Periodic minorants for the fluxonium potential φ² − 4 cos φ − 0.4 cos 2φ

A Josephson junction shunted by an inductor, at zero flux, has H = 4n² + V in units of its charging energy, with V = φ² − 4 cos φ − 0.4 cos 2φ. Here n = −i d/dφ, and φ runs over the whole line. Bound the two lowest levels, E₀ and E₁.

Bounds, including those on π² and E₁ − E₀, are rounded outwards (lower ones down, upper ones up). Gaps come from the printed numbers.

Replacing the cosines by −4.4 leaves an oscillator of frequency 4, so E₀ ≥ −2.40 and E₁ ≥ 1.60. To do better, take a whole number M, put z = cos(φ/M), and keep the first J of the positive terms in φ² = M²[2(1 − z) + (1/3)(1 − z)² + (4/45)(1 − z)³ + …], for |φ| ≤ πM. Neumann cuts at ±πM only lower the levels, so in each parity the lesser of the inner level and the least V outside is a lower bound. With M = 2, V > 34.8 outside, as π² > 9.8, and J = 1 gives V ≥ −3.2z⁴ − 4.8z² − 8z + 11.6 inside. The inner problem's lowest even and odd states ψ have the sign of a factor G, so μₜ = ∫zᵗGψ dφ are moments of a positive measure (Handy and Bessis). Write (H − E)Gh(z) = GR, with primes for d/dz. Then ∫GRψ dφ = 0 is their recursion.
For E₀, with G = 1 and μ₀ = 1:
  R = (z² − 1)h″ + zh′ + (−3.2z⁴ − 4.8z² − 8z + 11.6 − E)h
  −3.2μₜ₊₄ − 4.8μₜ₊₂ − 8μₜ₊₁ + [0.2(5t² + 58) − E]μₜ − t(t − 1)μₜ₋₂ = 0
  μ₄ = (58 − 5E − 40μ₁ − 24μ₂)/16
  μ₅ = (63μ₁ − 5Eμ₁ − 40μ₂ − 24μ₃)/16
  μ₆ = (−194 + 15E + 120μ₁ + 228μ₂ − 10Eμ₂ − 80μ₃)/32
At E = −1.2,
  h = z⁴ − z³ + 0.8z² − 0.3z + 0.214
  h′ = 4z³ − 3z² + 1.6z − 0.3
  h″ = 12z² − 6z + 1.6
  R = −3.2z⁸ + 3.2z⁷ − 7.36z⁶ − 2.24z⁵ + 32.2752z⁴ − 26.76z³ + 2.8128z² + 0.148z + 1.1392
R is positive for −1 < z < 1. As h > 0 too, the local energy E + R/h exceeds E, and E₀ > −1.2 (Barta).
For E₁, with G = sin(φ/4) and μ₀ = 1:
  R = (z² − 1)h″ + (2z + 1)h′ + (−3.2z⁴ − 4.8z² − 8z + 11.85 − E)h
  −3.2μₜ₊₄ − 4.8μₜ₊₂ − 8μₜ₊₁ + [0.05(20t² + 20t + 237) − E]μₜ + tμₜ₋₁ − t(t − 1)μₜ₋₂ = 0
  μ₄ = (237 − 20E − 160μ₁ − 96μ₂)/64
  μ₅ = (20 + 277μ₁ − 20Eμ₁ − 160μ₂ − 96μ₃)/64
  μ₆ = (−791 + 60E + 560μ₁ + 1002μ₂ − 40Eμ₂ − 320μ₃)/128
At E = 5.3,
  h = z⁶ + z⁵ + z⁴ + 1.3z³ + 1.7z² + z + 0.39
  h′ = 6z⁵ + 5z⁴ + 4z³ + 3.9z² + 3.4z + 1
  h″ = 30z⁴ + 20z³ + 12z² + 7.8z + 3.4
  R = −3.2z¹⁰ − 3.2z⁹ − 8z⁸ − 16.96z⁷ + 30.31z⁶ + 25.11z⁵ − 18.258z⁴ − 10.285z³ + 3.363z² + 1.03z + 0.1545
R is positive for −1 < z < 1. Also h > 0, so E₁ > 5.3.

The table has the best bounds found for other M and J too, each with an exactly checked h. Diagonalization guides the choice of M, E and the highest moment, and the times leave out the lower orders run first. The gap is from E₀'s lower bound to its best upper bound, which is given below, relative to E₁ − E₀ ≈ 6.51.

M | J | highest moment in either parity | E₀ ≥ | E₁ ≥ | gap | seconds
2 | 1 | 16 | −0.849 | 5.52 | 0.0039 | 0.3
2 | 2 | 16 | −0.8260 | 5.665 | 4.1×10⁻⁴ | 0.3
3 | 1 | 20 | −0.835 | 5.618 | 0.0018 | 0.4
3 | 3 | 24 | −0.823386 | 5.69096 | 7.2×10⁻⁶ | 0.6
4 | 4 | 32 | −0.82333971 | 5.691605 | 1.3×10⁻⁷ | 1
5 | 8 | 40 | −0.823338918 | 5.69161917 | 5.1×10⁻⁹ | 4

For M = 3 and J = 3 the potential is −12.8z⁶ + 19.2z⁴ − 16.8z³ − 1.8z² − 14.4z + 22.2. Moments up to z⁸, z¹², z¹⁶, z²⁰ and z²⁴ give E₀ ≥ −2.3, −0.94, −0.8272, −0.82347 and −0.823386.

From above, a Gaussian of variance v, and φ times it, have the energies
  1/v + v − 4 exp(−0.5v) − 0.4 exp(−2v)
  3/v + 3v − 4(1 − v) exp(−0.5v) − 0.4(1 − 4v) exp(−2v)

oscillator states of each parity | v | E₀ ≤ | E₁ ≤
1 | 0.7 | −0.788 | 5.718
4 | 0.5 | −0.823259 | 5.6934
12 | 0.5 | −0.823338885 | 5.69161952
45 | 0.4 | −0.823338885 | 5.69161952

So the best bounds put the transition energy E₁ − E₀ in [6.514958055, 6.514958438].